Zero-point isotope shift between ²³Na¹⁰B⁻ and ²³Na¹¹B⁻

The ²Π state of ²³Na¹⁰B⁻, not rotating and with electron spin ignored, is modelled in cm⁻¹ on the whole line by

H = −3.48026 d²/dx² + V, V = 3724y² + 50y³ + 250y⁴ − 70y⁵, y = 1 − e⁻ˣ < 1.

Here x = 1.2(r − 2.725) for a bond length r in Å, and the reduced mass 6.97504 u gives the kinetic coefficient K = 3.48026. V was fitted to B3LYP/def2-TZVPPD energies from 2.33 to 3.54 Å (rms error 2 cm⁻¹ about its unrounded minimum) and made to keep a single well outside that range; the rounded numbers define H.

For ²³Na¹¹B⁻ (reduced mass 7.44436 u) V is the same and K = 3.26086. With E(K) the lowest eigenvalue, bound Δ = E(3.48026) − E(3.26086), and the rms spread of r in ²³Na¹⁰B⁻. All claims are about this model, not about experiment.

Bounds, including derived ones and any figure marked "at least", are rounded outwards (lower ones down, upper ones up). Percentages of Δ come from the printed bounds, and ⟨V⟩ is the printed upper bound less the kinetic energy.

Sturm's theorem gives V ≥ 3730(y + 0.00011)² − 0.071, a Morse curve, so at each K used below

E(K) ≥ 1.00011√(3730K) − K/4 − 0.071.

This is 113.007 for ²³Na¹⁰B⁻ and 109.411 for ²³Na¹¹B⁻. The state exp(−px − be⁻ˣ) has kinetic energy Kp/2. For ²³Na¹⁰B⁻, p = 32.3 and b = 32.8 give 56.206199 and ⟨V⟩ ≈ 56.953640, so E ≤ 113.159839, with energy variance 0.1350. For ²³Na¹¹B⁻, p = 33.4 and b = 33.9 give 54.456362 and ⟨V⟩ ≈ 55.099786, so E ≤ 109.556148, with energy variance 0.1209. From V ≥ 3750y² − 2, the next levels are at least 332.8 and 322.4. Temple's inequality subtracts 0.1350/219.64 and 0.1209/212.84, leaving the lower bounds 113.159224 and 109.555579.

Subtracting gives 3.45 ≤ Δ ≤ 3.75 with the Morse bound. But H is linear in K, so E(K) is concave, and the slope Δ/0.2194 lies between those of chords reaching a distance h further out on either side, to fictitious masses. Errors in E are then multiplied by 0.2194/h, while curvature costs more as h grows. With h = 0.5, the Morse formula gives E(3.98026) ≥ 120.793 and E(2.76086) ≥ 100.729, so

(120.793 − 113.159839)/0.5 ≤ Δ/0.2194 ≤ (109.556148 − 100.729)/0.5, or 3.34 ≤ Δ ≤ 3.88.

The table repeats this with three grades of bound on E, each also calculated at the fictitious masses. The last multiplies the trial state by a sextic in y (5 ms per mass), which gives [113.1595510, 113.1595513] and [109.5558905, 109.5558908] for the two real ones.

Δ from | Morse | Temple | Temple, 7 functions
subtraction | [3.45, 3.75] | [3.6030, 3.6043] | [3.6036602, 3.6036608]
h = 2 | [3.1, 4.6] | [3.1, 4.6] | [3.1, 4.6]
h = 0.5 | [3.34, 3.88] | [3.42, 3.82] | [3.42, 3.82]
h = 0.1 | [3.17, 4.01] | [3.51, 3.70] | [3.51, 3.70]
h = 0.03 | [2.4, 4.8] | [3.53, 3.68] | [3.53, 3.68]
h = 0.007 | [−1.3, 8.2] | [3.52, 3.69] | [3.54, 3.67]

With the Morse bound, subtraction (8.3% of Δ) beats the best chords (15%, at h = 0.5). With Temple's, subtraction (0.036% of Δ) beats the best chords (4.2%, at h = 0.03). With 7 functions, subtraction (1.7×10⁻⁵% of Δ) beats the best chords (3.6%, at h = 0.007). The table's best ends give 3.6036602 ≤ Δ ≤ 3.6036608 cm⁻¹. The harmonic rule √3724·(√3.48026 − √3.26086) = 3.6469 is too high by at least 0.043; less the Morse term 0.2194/4 it is 3.5921, too low by at least 0.011.

The slope dE/dK is ⟨−d²/dx²⟩. Chords to K = 3.48026 ± 0.003, with 11 functions, put it between 16.1553 and 16.1624, so Heisenberg's inequality gives Var x ≥ 1/(4·16.1624). In the other direction, the sum rule Σₙ(Eₙ − E₀)|x₀ₙ|² = 3.48026 gives Var x ≤ 3.48026/(E₁ − E₀). From V ≥ 3760(y + 0.0005)² − 2, E₂ ≥ 548, and Lehmann's method with 10 functions proves E₁ − E₀ ≥ 221.533. Dividing by the scale 1.2 Å⁻¹, the rms spread of r in ²³Na¹⁰B⁻ lies in [10.364, 10.445] pm. A grid solution has 10.405 pm, with 1.5% of the sum rule beyond n = 1 (both uncertified). The harmonic value 10.3028 pm is too low by at least 0.061 pm.

Gaps and ratios use the printed bounds unless stated. Intermediate decimals and uncertified values are each rounded from full precision, but the Morse term is subtracted from the harmonic rule as printed.